Ground-state bootstrap of a soft mode with two components

On the whole of ℝ², with ħ = 1, H = ½(p_x² + p_y²) + V and
  V = −2(x² + y²) − 0.1(x² + y²)² + 0.5x²y² + 0.25(x² + y²)³ − 0.25(x + y).
Bound the ground energy E₀ on both sides.

Bounds, including derived ones, are rounded outwards (lower ones down, upper ones up). Widths and growth factors come from the printed numbers, and keep two significant digits.

Expanded, V = 0.25x⁶ + 0.75x⁴y² + 0.75x²y⁴ + 0.25y⁶ − 0.1x⁴ + 0.3x²y² − 0.1y⁴ − 2x² − 2y² − 0.25x − 0.25y. The ground state is invariant under (x, y) → (y, x). The partial derivatives of V are
  V_x = 1.5x⁵ + 3x³y² + 1.5xy⁴ − 0.4x³ + 0.6xy² − 4x − 0.25
  V_y = 1.5x⁴y + 3x²y³ + 1.5y⁵ + 0.6x²y − 0.4y³ − 4y − 0.25
Stationarity, ⟨[H, O]⟩ = 0, gives
  O = xp_x: ⟨p_x²⟩ = 1.5⟨x⁶⟩ + 3⟨x⁴y²⟩ + 1.5⟨x²y⁴⟩ − 0.4⟨x⁴⟩ + 0.6⟨x²y²⟩ − 4⟨x²⟩ − 0.25⟨x⟩
  O = p_x: 1.5⟨x⁵⟩ + 3⟨x³y²⟩ + 1.5⟨xy⁴⟩ − 0.4⟨x³⟩ + 0.6⟨xy²⟩ − 4⟨x⟩ − 0.25 = 0
So E₀ = ⟨ε⟩, with ε = x⁶ + 3x⁴y² + 3x²y⁴ + y⁶ − 0.3x⁴ + 0.9x²y² − 0.3y⁴ − 4x² − 4y² − 0.375x − 0.375y.

Every state has ⟨O†O⟩ ≥ 0, and the ground state also has ⟨O†[H, O]⟩ ≥ 0, as O cannot lower its energy. For O = ∂_x + W, with a polynomial W, these are ⟨P⟩ ≥ 0 and ⟨N⟩ ≥ 0, where
  P = xV_x + W² − W_x, N = ½V_xx − 2WV_x + 0.5|∇W|², and likewise in the other variables.

From below:
  O = ∂_x − 0.36 − 0.36x − 0.22y + 0.17x² + 0.03xy + 0.17y² + 0.64x³ − 0.16x²y + 0.72xy² + 0.13y³: P₁ = 1.9096x⁶ − 0.2048x⁵y + 3.9472x⁴y² − 0.064x³y³ + 1.9768x²y⁴ + 0.1872xy⁵ + 0.0169y⁶ + 0.2176x⁵ − 0.016x⁴y + 0.4528x³y² + 0.033x²y³ + 0.2526xy⁴ + 0.0442y⁵ − 0.8319x⁴ − 0.1562x³y + 0.2107x²y² − 0.4002xy³ − 0.0283y⁴ − 0.5832x³ + 0.0188x²y − 0.654xy² − 0.1684y³ − 5.9128x² + 0.4568xy − 0.794y² − 0.3308x + 0.1284y + 0.4896
  O = ∂_y − 0.36 − 0.22x − 0.36y + 0.17x² + 0.03xy + 0.17y² + 0.13x³ + 0.72x²y − 0.16xy² + 0.64y³: P₂ = 0.0169x⁶ + 0.1872x⁵y + 1.9768x⁴y² − 0.064x³y³ + 3.9472x²y⁴ − 0.2048xy⁵ + 1.9096y⁶ + 0.0442x⁵ + 0.2526x⁴y + 0.033x³y² + 0.4528x²y³ − 0.016xy⁴ + 0.2176y⁵ − 0.0283x⁴ − 0.4002x³y + 0.2107x²y² − 0.1562xy³ − 0.8319y⁴ − 0.1684x³ − 0.654x²y + 0.0188xy² − 0.5832y³ − 0.794x² + 0.4568xy − 5.9128y² + 0.1284x − 0.3308y + 0.4896
  ε − 0.5P₁ − 0.5P₂ = 0.03675x⁶ + 0.0088x⁵y + 0.038x⁴y² + 0.064x³y³ + 0.038x²y⁴ + 0.0088xy⁵ + 0.03675y⁶ − 0.1309x⁵ − 0.1183x⁴y − 0.2429x³y² − 0.2429x²y³ − 0.1183xy⁴ − 0.1309y⁵ + 0.1301x⁴ + 0.2782x³y + 0.6893x²y² + 0.2782xy³ + 0.1301y⁴ + 0.3758x³ + 0.3176x²y + 0.3176xy² + 0.3758y³ − 0.6466x² − 0.4568xy − 0.6466y² − 0.2738x − 0.2738y − 0.4896
This is −1.06 plus a sum of squares, whose exact Gram matrix has size 10.
Hence E₀ ≥ −1.06.

From above:
  O = ∂_x + 2.3x + 0.2xy − 0.2y²: N₃ = −0.6x⁶y + 0.6x⁵y² − 1.2x⁴y³ + 1.2x³y⁴ − 0.6x²y⁵ + 0.6xy⁶ − 6.9x⁶ − 13.8x⁴y² − 6.9x²y⁴ + 0.16x⁴y − 0.16x³y² − 0.24x²y³ + 0.24xy⁴ + 5.59x⁴ + 1.74x²y² + 0.75y⁴ + 1.6x²y − 1.6xy² + 17.82x² + 0.02xy + 0.3y² + 1.15x + 0.46y + 0.645
  O = ∂_y + 2.3y − 0.2x² + 0.2xy: N₄ = 0.6x⁶y − 0.6x⁵y² + 1.2x⁴y³ − 1.2x³y⁴ + 0.6x²y⁵ − 0.6xy⁶ − 6.9x⁴y² − 13.8x²y⁴ − 6.9y⁶ + 0.24x⁴y − 0.24x³y² − 0.16x²y³ + 0.16xy⁴ + 0.75x⁴ + 1.74x²y² + 5.59y⁴ − 1.6x²y + 1.6xy² + 0.3x² + 0.02xy + 17.82y² + 0.46x + 1.15y + 0.645
  −ε − 0.17N₃ − 0.17N₄ − 0.03V_x − 0.03V_y = 0.173x⁶ + 0.519x⁴y² + 0.519x²y⁴ + 0.173y⁶ − 0.045x⁵ − 0.113x⁴y − 0.022x³y² − 0.022x²y³ − 0.113xy⁴ − 0.045y⁵ − 0.7778x⁴ − 1.4916x²y² − 0.7778y⁴ + 0.012x³ − 0.018x²y − 0.018xy² + 0.012y³ + 0.9196x² − 0.0068xy + 0.9196y² + 0.2213x + 0.2213y − 0.2043
This is −0.34 plus a sum of squares, whose exact Gram matrix has size 9.
Hence E₀ ≤ 0.34.

Give weight 1 to x and y and weight 3 to each momentum. Both conditions, for all O up to a total weight, and stationarity, for products of two such O, form a semidefinite program in the moments. Its least and greatest ⟨H⟩ bound E₀, and its duals are checked exactly. The width between the bounds is relative to the zero-point energy, E₀ − min V ≈ 2.04.

constraints | free moments | lower | upper | width | seconds
⟨V⟩ with position moments only | 15 | −2.8174 | none | — | 0.02
weight 3, without ⟨O†[H, O]⟩ ≥ 0 | 14 | −1.03 | none | — | 0.03
weight 3 (12 operators) | 19 | −1.03 | 0.22 | 0.61 | 0.07
weight 4 (21 operators) | 34 | −0.800 | −0.49 | 0.15 | 0.1
weight 5 (33 operators) | 52 | −0.7806 | −0.67 | 0.054 | 0.3
weight 6 (51 operators) | 70 | −0.775736 | −0.7690 | 0.0033 | 1
weight 7 (75 operators) | 97 | −0.77564035 | −0.77563946 | 4.4×10⁻⁷ | 4
weight 8 (105 operators) | 130 | −0.77564025 | −0.77564024 | 4.9×10⁻⁹ | 10

Trial states give E₀ ≤ −0.60 (Hartree product) and E₀ ≤ −0.77564023 (44 oscillator states a variable). The bootstrap's upper bound passes the first at weight 5.

With constraints left out at weight 6, each bound's distance from the opposite end of the best interval, [−0.77564025, −0.77564024], grows by the factor in brackets:

restriction | lower | upper
momenta appear in no product | −0.799 (×240) | 0.13 (×140)
no product of two momenta | −0.77584 (×2.1) | −0.741 (×5.2)
no O above weight 3 mixes variables | −0.804 (×300) | −0.26 (×78)
⟨O†[H, O]⟩ ≥ 0 only to weight 5, stationarity kept | −0.77580 (×1.7) | −0.7664 (×1.4)
⟨O†O⟩ only to weight 5 | −0.7773 (×17) | −0.733 (×6.4)

The same constraints bound other means. The further columns are uncertified.

mean of | certified at weight 6 | a loose optimum at weight 3, without ⟨O†[H, O]⟩ ≥ 0 | Hartree product state
x | [0.3230, 0.3310] | 0.13 | 0.26
x² | [0.6135, 0.6181] | 0.77 | 0.54
xy | [0.0602, 0.0631] | 0.020 | 0.067
x⁴ | [0.8253, 0.8318] | 1.20 | 0.62
p_x² | [0.7721, 0.7802] | 0.88 | 0.71

The covariance of x and y is in [−0.0494, −0.0412], so they are anticorrelated. O = x − y − 0.06x² + 0.06y² − 0.1x³ + 0.14x²y − 0.14xy² + 0.1y³ has zero mean, ⟨O[H, O]⟩ ≤ 0.568 and ⟨O²⟩ ≥ 0.6863, so E₁ − E₀ ≤ 0.828 (diagonalization gives 0.802). The variance of x is at least 0.503, so the dipole sum rule makes its polarizability at least 4 × 0.503² ≥ 1.012.